The anatomy of a DQG certificate for triplet InH₂⁻, (6e, 6o)

The model geometry, chosen for the triplet, is C2v, with these bond lengths in Å: each In–H 1.78. Angle: H1–In–H2 120°. H is the Coulomb Hamiltonian of 6 electrons in the 6 natural orbitals of a ³B₁ CASSCF/def2-TZVP (core potential on In) solution, with 9 inner orbitals (4 a₁, 1 a₂, 2 b₁, 2 b₂) kept full. This finite model is defined by its integrals in double precision, and its lower bounds say nothing about the continuum.

Orbitals (C2v labels; main atomic weights):
1 (a₁): σ(In–H); H 1s 48%, In 5s 46%
2 (b₂): σ(In–H); H 1s 62%, In 5p 37%
3 (a₁): on In; In 5p 58%, In 5s 30%
4 (b₁): In 5pπ
5 (a₁): σ*(In–H); H 1s 41%, In 5p 32%
6 (b₂): σ*(In–H); In 5p 56%, H 1s 36%

The determinant Φ with occupations |221100⟩ and unpaired spins up lies at −190.3253 hartree. E is H's lowest triplet eigenvalue, in millihartree (mEh) from there, and −E will be called the correlation energy. Which spin and symmetry blocks of the D, Q and G conditions carry the lower bound, and which squares hold its slack?

Energy bounds are rounded outwards (lower ones down, upper ones up). The gaps and percentages that follow come from the printed numbers, except the channels' shares in Φ and Ψ, which are rounded to add up to 100%.

⟨H⟩ is linear in the one- and two-electron density matrices (the moments), so its minimum under conditions that every state obeys is a lower bound, here certified in interval arithmetic. The minimizing moments are called the optimum. With annihilators a, occupations n = a†a and their total N, ⟨B†B⟩ ≥ 0 for any linear combination B of monomials aa (D), a†a† (Q) or a†a (G). For aaa (T1) or a†aa (T2), the three-electron terms cancel in ⟨B†B + BB†⟩ ≥ 0. T2′ is ⟨B†B + CC†⟩ ≥ 0, where C is of type a†aa and B adds single annihilators to it. The moments are averaged over the triplet (Φ's and Ψ's below, too), and obey the sum rules ⟨S²⟩ = 2 and ⟨X(N − 6)⟩ = 0 for X = 1 or a†a. So the 6 electrons form 5 singlet and 10 triplet pairs, as do the 6 holes. The singlet operators are P(p,q) = (a_p↑a_q↓ + a_q↑a_p↓)/√2, P(p,p) = a_p↑a_p↓ and C(p,q) = (a†_p↑a_q↑ + a†_p↓a_q↓)/√2, and the triplets are represented by R(p,q) = a_p↑a_q↑ and M(p,q) = a†_p↑a_q↓. Each condition thus splits into a singlet and a triplet channel, which are matrices with a row for each operator.

Full CI (51 ³B₁ functions) gives a state Ψ with the leading weights |221100⟩ 0.968, |111111⟩ 0.0089, |201120⟩ 0.0059, |202110⟩ 0.0029, |201102⟩ 0.0029, |021120⟩ 0.0027 and occupations 1.978, 1.962, 1.003, 1.000, 0.035, 0.023. Ψ proves E ≤ −32.1705 and is numerically exact, so a lower bound's gap to that is its own slack. DQG gives E ≥ −37.43 in 0.04 s, a gap of 5.2595 mEh, or 16% of the correlation energy.

The multipliers found write H − L = Σ w B†B, with L the bound and w ≥ 0 in mEh, up to the sum rules and the spin average. So in Φ the squares add up to −L = 37.43 mEh. These are the largest, with the leading terms of each normalized B (all such details are uncertified).
block | terms of B that annihilate Φ | its other terms | w | ⟨B†B⟩ in Φ | product
G triplet A₁ | 0.71 M(1,5) + 0.63 M(2,6) + 0.18 M(1,3) + … | −0.08 M(6,2) − 0.08 M(5,1) − 0.06 M(5,3) + 0.06 M(4,4) − 0.03 M(3,3) + … | 559 | 0.016 | 8.94
G triplet B₂ | 0.68 M(2,5) + 0.64 M(1,6) + 0.20 M(5,6) + … | −0.09 M(5,2) − 0.09 M(3,2) − 0.06 M(6,1) − 0.02 M(6,3) | 517 | 0.015 | 7.76
D singlet A₁ | 0.60 P(2,6) + 0.45 P(6,6) + 0.44 P(1,5) + … | 0.07 P(2,2) + 0.05 P(1,1) + 0.02 P(1,3) | 365 | 0.0080 | 2.92
G singlet B₂ | 0.47 C(1,2) + 0.46 C(5,6) + 0.40 C(2,5) + … | 0.06 C(5,2) + 0.04 C(6,3) + 0.02 C(6,1) + 0.02 C(3,2) | 554 | 0.0051 | 2.83
That is 60% of the sum.

In Ψ they add up to the gap, and the bound would be exact if every B annihilated Ψ. These are the largest there.
block | terms of B that annihilate Φ | its other terms | w | ⟨B†B⟩ in Ψ | product
G triplet A₁ | 0.71 M(1,5) + 0.63 M(2,6) + 0.18 M(1,3) + … | −0.08 M(6,2) − 0.08 M(5,1) − 0.06 M(5,3) + 0.06 M(4,4) − 0.03 M(3,3) + … | 559 | 0.00094 | 0.525
Q singlet B₁ | 0.97 P†(1,4) − 0.22 P†(3,4) | −0.13 P†(4,5) | 45.1 | 0.0074 | 0.334
G triplet A₁ | 0.51 M(6,6) + 0.50 M(2,2) + 0.43 M(5,5) + … | −0.04 M(4,4) + 0.03 M(3,3) + 0.02 M(5,1) − 0.02 M(3,1) + … | 168 | 0.0018 | 0.302
G singlet B₂ | 0.47 C(1,2) + 0.46 C(5,6) + 0.40 C(2,5) + … | 0.06 C(5,2) + 0.04 C(6,3) + 0.02 C(6,1) + 0.02 C(3,2) | 554 | 0.00054 | 0.299
That is 28% of the sum.

Each channel's share of those two sums, over all its squares before rounding, and the bound without it:
channel | rows | in Φ | in Ψ | E ≥ without it | factor on the gap
D singlet | 21 | 17% | 15% | −40.71 | ×1.62
D triplet | 15 | < 1% | 5% | −37.65 | ×1.04
Q singlet | 21 | 21% | 22% | −41.66 | ×1.80
Q triplet | 15 | < 1% | < 1% | −37.43 | ×1.00
G singlet | 36 | 16% | 30% | −49.93 | ×3.38
G triplet | 36 | 46% | 28% | −42.33 | ×1.93

Without the G singlet, the optimum violates G, for example on orbitals 4 [In 5pπ] and 5 [σ*(In–H)]. Take B₁ = a†₄↑a₅↑ and B₂ = a†₄↓a₅↓.
rounded mean of | Ψ | optimum
B₁†B₁ = (1−n₄↑)n₅↑ = n₅↑ − n₄↑n₅↑ | 0.008 | −0.001
B₂†B₂ = (1−n₄↓)n₅↓ = n₅↓ − n₄↓n₅↓ | 0.008 | −0.001
B₁†B₂ = a†₅↑a₄↑a†₄↓a₅↓ = −a†₄↓a†₅↑a₅↓a₄↑ | 0.000 | −0.014
The last column's −0.001 for B₁ is already impossible, and the cross term makes it worse. For B = B₁ + B₂, ⟨B†B⟩ = −0.001 − 0.001 − 2×0.014 = −0.030, against 0.016 in Ψ.

Without the G triplet, the optimum violates G, for example on orbitals 5, 6 [σ*(In–H)]. Take B₁ = a†₆↑a₅↓ and B₂ = a†₅↑a₆↓.
rounded mean of | Ψ | optimum
B₁†B₁ = n₅↓(1−n₆↑) = n₅↓ − n₅↓n₆↑ | 0.0117 | 0.0074
B₂†B₂ = (1−n₅↑)n₆↓ = n₆↓ − n₅↑n₆↓ | 0.0056 | 0.0014
B₁†B₂ = a†₅↓a₆↑a†₅↑a₆↓ = −a†₅↑a†₅↓a₆↓a₆↑ | −0.0061 | −0.0056
In the last column the cross term's size exceeds the Cauchy–Schwarz limit √(0.0074×0.0014) = 0.0032. For B = B₁ + B₂, ⟨B†B⟩ = 0.0074 + 0.0014 − 2×0.0056 = −0.0024, against 0.0051 in Ψ.

Without the Q singlet, the optimum violates Q, for example on orbitals 1 [σ(In–H)] and 4 [In 5pπ]. Take B₁ = a†₁↑a†₁↓ and B₂ = a†₄↑a†₄↓.
rounded mean of | Ψ | optimum
B₁†B₁ = (1−n₁↑)(1−n₁↓) = 1 − n₁↑ − n₁↓ + n₁↑n₁↓ | 0.004 | 0.011
B₂†B₂ = (1−n₄↑)(1−n₄↓) = 1 − n₄↑ − n₄↓ + n₄↑n₄↓ | 0.000 | 0.010
B₁†B₂ = a₁↓a₁↑a†₄↑a†₄↓ = a†₄↑a†₄↓a₁↓a₁↑ | 0.000 | −0.060
In the last column the cross term's size exceeds the Cauchy–Schwarz limit √(0.011×0.010) = 0.010. For B = B₁ + B₂, ⟨B†B⟩ = 0.011 + 0.010 − 2×0.060 = −0.099, against 0.004 in Ψ.

Without the D singlet, the optimum violates D, for example on orbitals 4 [In 5pπ] and 5 [σ*(In–H)]. Take B₁ = a₅↓a₅↑ and B₂ = a₄↓a₄↑.
rounded mean of | Ψ | optimum
B₁†B₁ = n₅↑n₅↓ | 0.009 | 0.013
B₂†B₂ = n₄↑n₄↓ | 0.000 | −0.003
B₁†B₂ = a†₅↑a†₅↓a₄↓a₄↑ | 0.000 | −0.051
The last column's −0.003 for B₂ is already impossible, and the cross term makes it worse. For B = B₁ + B₂, ⟨B†B⟩ = 0.013 − 0.003 − 2×0.051 = −0.092, against 0.009 in Ψ.

Without the D triplet, the optimum violates D, for example on orbitals 1, 2 [σ(In–H)], 3 [on In] and 5, 6 [σ*(In–H)]. Take B₁ = a₆↑a₁↑, B₂ = a₆↑a₃↑ and B₃ = a₅↑a₂↑.
rounded mean of | Ψ | optimum
B₁†B₁ = n₁↑n₆↑ | 0.0073 | 0.0051
B₂†B₂ = n₃↑n₆↑ | 0.0056 | 0.0041
B₃†B₃ = n₂↑n₅↑ | 0.0070 | 0.0038
B₁†B₂ = n₆↑a†₁↑a₃↑ | −0.0011 | 0.0005
B₁†B₃ = a†₁↑a†₆↑a₅↑a₂↑ | −0.0059 | −0.0035
B₂†B₃ = a†₃↑a†₆↑a₅↑a₂↑ | −0.0017 | −0.0043
For B = B₁ + 2B₂ + 2B₃, the last column gives ⟨B†B⟩ = 0.0051 + 4×0.0041 + 4×0.0038 + 4×0.0005 − 4×0.0035 − 8×0.0043 = −0.0097, against 0.0161 in Ψ.

Dropping a single symmetry block of G gives these lower bounds, and factors on the gap.
symmetry | rows | singlet | triplet
A₁ | 14 | −42.61 (×1.98) | −42.00 (×1.87)
A₂ | 4 | −37.49 (×1.01) | −37.43 (×1.00)
B₁ | 6 | −37.64 (×1.04) | −37.43 (×1.00)
B₂ | 12 | −41.49 (×1.77) | −40.29 (×1.54)

Adding three-index channels to DQG, one at a time:
added | rows | E ≥ | gap closed | seconds
T1 doublet | 70 | −33.065 | 83% | 0.05
T1 quartet | 20 | −36.79 | 12% | 0.04
T2′ doublet | 222 | −32.2834 | 98% | 0.2
T2′ quartet | 90 | −34.60 | 54% | 0.06
all four | 402 | −32.2782 | 98% | 0.2